Band minimum with anisotropic spin–orbit coupling, in a rectangular lattice with plane group p2mg

A spin-½ particle in the infinite plane has H = p² + p₁σy − 0.5 p₂σx + V, where p₁ and p₂ are the components of −i∇ along ∇x and across it (on the side of ∇y), and

V = 0.4 C₁ + 0.1 C₂ − 0.2 C₃
C₁ = cos y
C₂ = cos 2y
C₃ = sin x sin 2y

The coordinates are the phases bᵢ·r of the cell's reciprocal basis, so ∇² = ∂x² + 0.5∂y², with energies in units of ħ²b₁²/2m. Reciprocal vectors G = (h, j) have integer entries, and |G|² = h² + 0.5j². Bound its least energy E₁ over all Bloch vectors.

Bounds are rounded outwards (lower ones down, upper ones up), and squared distances are rounded up. Percentages come from the printed numbers.

Term by term V ≥ −(0.4×1 + 0.1×1 + 0.2×1) = −0.7, and subdividing the cell proves V ≥ v = −0.487. First bound E₀, the least energy of p² + V, whose eigenfunction is positive and so fully symmetric.

function | t = p² | mean square
f₁ = 1 | 0 | 1
f₂ = cos y | 0.5 | 1/2
f₃ = sin x sin y | 1.5 | 1/4
f₄ = cos 2y | 2 | 1/2
f₅ = sin x sin 2y | 3 | 1/4
f₆ = cos 3y | 4.5 | 1/2
f₇ = sin x sin 3y | 5.5 | 1/4

C₁f₁ = f₂
C₂f₁ = f₄
C₃f₁ = f₅
Vf₁ = 0.4 f₂ + 0.1 f₄ − 0.2 f₅
C₁f₂ = (1/2) f₁ + (1/2) f₄
C₂f₂ = (1/2) f₂ + (1/2) f₆
C₃f₂ = (1/2) f₃ + (1/2) f₇
Vf₂ = 0.2 f₁ + 0.05 f₂ − 0.1 f₃ + 0.2 f₄ + 0.05 f₆ − 0.1 f₇

Orthogonal to f₁ and f₂, p² + V ≥ t + v ≥ 1.5 − 0.487 = 1.013. So E = −0.124 is a lower bound if the Schur complement of p² + V − E on f₁ and f₂ is nonnegative. Each other function lowers that by at most the product of its couplings over t + v − E, which leaves [[a, b], [b, c]], with
a = 0.124 − 0.005/1.637 − 0.01/2.637 ≥ 0.1171
c = 0.337 − 0.0025/1.137 − 0.02/1.637 − 0.00125/4.137 − 0.0025/5.137 ≥ 0.3217
|b| = |0.2 − 0.01/1.637| ≤ 0.1939
As a > 0 and ac ≥ b², E₀ ≥ −0.124. From above, f₁ + u f₂ has energy (0.4 u + 0.275 u²)/(1 + 0.5 u²), and u = −0.6 gives E₀ ≤ −0.119. More functions give −0.1233 ≤ E₀ ≤ −0.1232.

Without V the least energy is min [p² − |p|] = −0.25, so E₁ ≥ −0.737. Multiplying the minimizing spinor plane wave by that eigenfunction gives E₁ ≤ E₀ − 0.25 ≤ −0.373. Completing squares, H = (p₁ + 0.5σy)² + (p₂ − 0.25σx)² − 0.3125 + V. A gauge field, even a matrix one, can't bring the kinetic energy below that of the spinor's modulus, so this diamagnetic inequality gives E₁ ≥ E₀ − 0.3125 ≥ −0.436. Or give a share s of p² to the spin terms and the rest to V, and add the two parts' least energies. These rows include the best of s = 0.1, 0.2, …, 0.9:

s | spin part ≥ | lattice part ≥ | E₁ ≥
0.6 | −0.417 | −0.197 | −0.614
0.8 | −0.313 | −0.246 | −0.559

V's symmetries, with the spin turned to match, and time reversal leave 1/4 of the zone, a quadrilateral with corners Γ = (0, 0), Y = (0, 1/2), X = (1/2, 0) and S = (1/2, 1/2). Keep 86 spinor waves, and use H ≥ p² − |p| − 0.487 on the rest, with |p| ≥ |G| − max |k|, in a Schur complement at energy 0.4, to get a lower matrix. Cut the domain into cells, and let μ be the lower matrix's least eigenvalue at k, which is at most the lowest band there. For any point c, μ − |k − c|² is concave in k, so its least value at the corners bounds the whole cell. With rounded entries, eight triangles give E₁ ≥ −0.391:

corners | μ there | c | squared distance to c | least difference
Γ, Y, (1/4, 1/4) | −0.169, −0.184, −0.330 | (1/4, 1/4) | 0.094, 0.094, 0 | −0.330
Γ, (1/4, 0), (1/4, 1/4) | −0.169, −0.333, −0.330 | (0.25, 0.11) | 0.069, 0.007, 0.010 | −0.340
(1/4, 0), X, (1/4, 1/4) | −0.333, −0.387, −0.330 | (0.45, 0.05) | 0.042, 0.004, 0.060 | −0.391
(1/4, 1/4), Y, S | −0.330, −0.184, −0.374 | (0.43, 0.43) | 0.049, 0.188, 0.008 | −0.382
(1/4, 1/4), (3/8, 1/8), (1/2, 1/4) | −0.330, −0.373, −0.381 | (0.46, 0.21) | 0.045, 0.011, 0.003 | −0.384
(1/4, 1/4), (1/2, 1/4), S | −0.330, −0.381, −0.374 | (0.48, 0.35) | 0.058, 0.006, 0.012 | −0.388
(3/8, 1/8), X, (1/2, 1/8) | −0.373, −0.387, −0.386 | (0.49, 0.05) | 0.017, 0.002, 0.003 | −0.390
(3/8, 1/8), (1/2, 1/8), (1/2, 1/4) | −0.373, −0.386, −0.381 | (0.49, 0.15) | 0.014, 0.001, 0.006 | −0.387

Ritz's value at about (0.488, 0), found by the bisection below, gives E₁ ≤ −0.387019. The slack is the distance to the best upper bound, as a share of E₀ − E₁ ≈ 0.264. Now bisect the worst cell repeatedly, each half keeping its parent's bound if that is better. Here the corner values and distances aren't rounded.

method | E₁ ≥ | slack | time
diamagnetic | −0.436 | 19% | –
sharing, s = 0.8 | −0.559 | 65% | –
two triangles | −0.413 | 9.8% | 15 ms
eight triangles | −0.3904 | 1.3% | 84 ms
30 triangles | −0.387024 | 0.0019% | 0.3 s

So −0.387024 ≤ E₁ ≤ −0.387019. At Γ the band is at least −0.169, so the minimum isn't there. The spin terms gain between 1.05 and 1.06 times what they do without V. At other couplings:

spin–orbit terms times | E₀ − E₁ | without V | a near-best k
0.5 | [0.068, 0.069] | 0.063 | (0.25, 0)
1 | [0.263, 0.264] | 0.250 | (0.49, 0)
1.5 | [0.580, 0.581] | 0.563 | (0.26, 0)